The magnetization curve of a spin-½ Heisenberg strip with three sites, two triangles and three squares per cell

Each cell n ∈ ℤ has spins aₙ, bₙ and cₙ of length ½ (ħ = 1), and

H = H₀ − h Sᶻ_total, with H₀ = Σₙ [aₙ·bₙ + aₙ·cₙ + aₙ·aₙ₊₁ + bₙ·cₙ + bₙ·bₙ₊₁ + bₙ·cₙ₊₁ + cₙ·aₙ₊₂].

Bound M, the ground state's Sᶻ per cell, for h ≥ 0.

Bounds on energies, M and h are rounded outwards (lower ones down, upper ones up). Widths come from the printed bounds.

Let e(h) be the ground-state energy per cell. At h = 2.8, the translates of

K = a₂·b₂ + a₂·c₂ + a₂·a₃ − 0.15 b₁·c₁ + 1.15 b₂·c₂ + b₁·b₂ + b₁·c₂ + c₁·a₃ − 1.5 aᶻ₂ − 1.3 aᶻ₃ − 1.3 bᶻ₁ − 1.5 bᶻ₂ − 1.3 cᶻ₁ − 1.5 cᶻ₂

add up to H. The lowest sectors of K begin at −2.589 for total Sᶻ = 0 (20 states), −3.267 for 1 (15), −3.2715 for 2 (6) and −2.45 for 3 (1). So e(2.8) ≥ −3.272.

Below, L ≤ e comes in the same way from clusters of up to ten spins, with the best added operator that cancels between translates. These are separate certificates, which are not printed, and L(2.8) = −3.059 improves on the bound from K. A matrix-product state with ⟨H₀⟩ ≤ ε and magnetization m (both rounded safely) gives e ≤ U = ε − hm, rounded up. Reversing all spins shows that M ≥ 0 for h > 0. A ground state at h is a trial state at h′, so (h′ − h)M ≤ U(h) − L(h′), and the best h′ on each side gives the last column. A cluster certificate proves M = 1.5 for h > 4.268.

h | ε | m | U | L | proved M
0 | −1.8056 | 0 | −1.8056 | −1.919 | within ±0.22
0.4 | −1.7843 | 0.0959 | −1.8226 | −1.926 | 0 to 0.34
0.8 | −1.7039 | 0.2294 | −1.8874 | −1.977 | 0 to 0.47
1.2 | −1.571 | 0.3625 | −2.006 | −2.094 | 0.10 to 0.60
1.6 | −1.3923 | 0.4903 | −2.1767 | −2.262 | 0.24 to 0.72
2 | −1.1688 | 0.6144 | −2.3976 | −2.481 | 0.37 to 0.83
2.4 | −0.8918 | 0.7403 | −2.6685 | −2.748 | 0.50 to 0.95
2.8 | −0.559 | 0.8683 | −2.9902 | −3.059 | 0.63 to 1.06
3.2 | −0.1572 | 1.0021 | −3.3639 | −3.427 | 0.76 to 1.19
3.6 | 0.3351 | 1.1468 | −3.7933 | −3.836 | 0.91 to 1.33
4 | 0.9385 | 1.3054 | −4.2831 | −4.325 | 1.11 to 1.42
4.4 | 1.75 | 1.5 | −4.85 | −4.85 | 1.5

The trial magnetization rises at every step of this grid until it saturates.

At h = 2, the rows 1.2 and 2.8 give (−2.094 + 2.3976)/0.8 ≤ M ≤ (−2.3976 + 3.059)/0.8. That interval depends on the cluster (a run of sites in the order a₁, b₁, c₁, a₂, …) as follows. The row b₁…a₃ beats the −3.272 of K on the same cluster, because K has only simple weights and no other added operator.

best of up to three clusters of each length, by the sum of both L | L(1.2) | L(2.8) | M(2) | width, as a part of saturation | time
b₁…a₃ | −2.482 | −3.256 | 0 to 1.08 | 72% | 0.09 s
a₁…a₃ | −2.331 | −3.153 | 0.08 to 0.95 | 58% | 0.2 s
c₁…a₄ | −2.239 | −3.139 | 0.19 to 0.93 | 49% | 0.4 s
b₁…a₄ | −2.122 | −3.116 | 0.34 to 0.90 | 37% | 1 s
first table (up to 10 spins) | −2.094 | −3.059 | 0.37 to 0.83 | 31% | 11 s

The rounded table can't prove an exactly flat plateau, but it limits how wide one can be. A state of magnetization M has ⟨H₀⟩ ≥ L + hM for every row of the first table. To be a ground state it must lie at or below every trial energy, which is possible only between the fields listed here for chosen values of M.

M | ⟨H₀⟩ ≥ | lowest h | highest h
0 | −1.919 | 0 | (−1.7039 + 1.919)/0.2294 ≤ 0.94
1/2 | −1.462 | (−1.462 + 1.7039)/(0.5 − 0.2294) ≥ 0.89 | (−0.8918 + 1.462)/(0.7403 − 0.5) ≤ 2.38
1 | −0.227 | (−0.227 + 0.8918)/(1 − 0.7403) ≥ 2.55 | (0.9385 + 0.227)/(1.3054 − 1) ≤ 3.82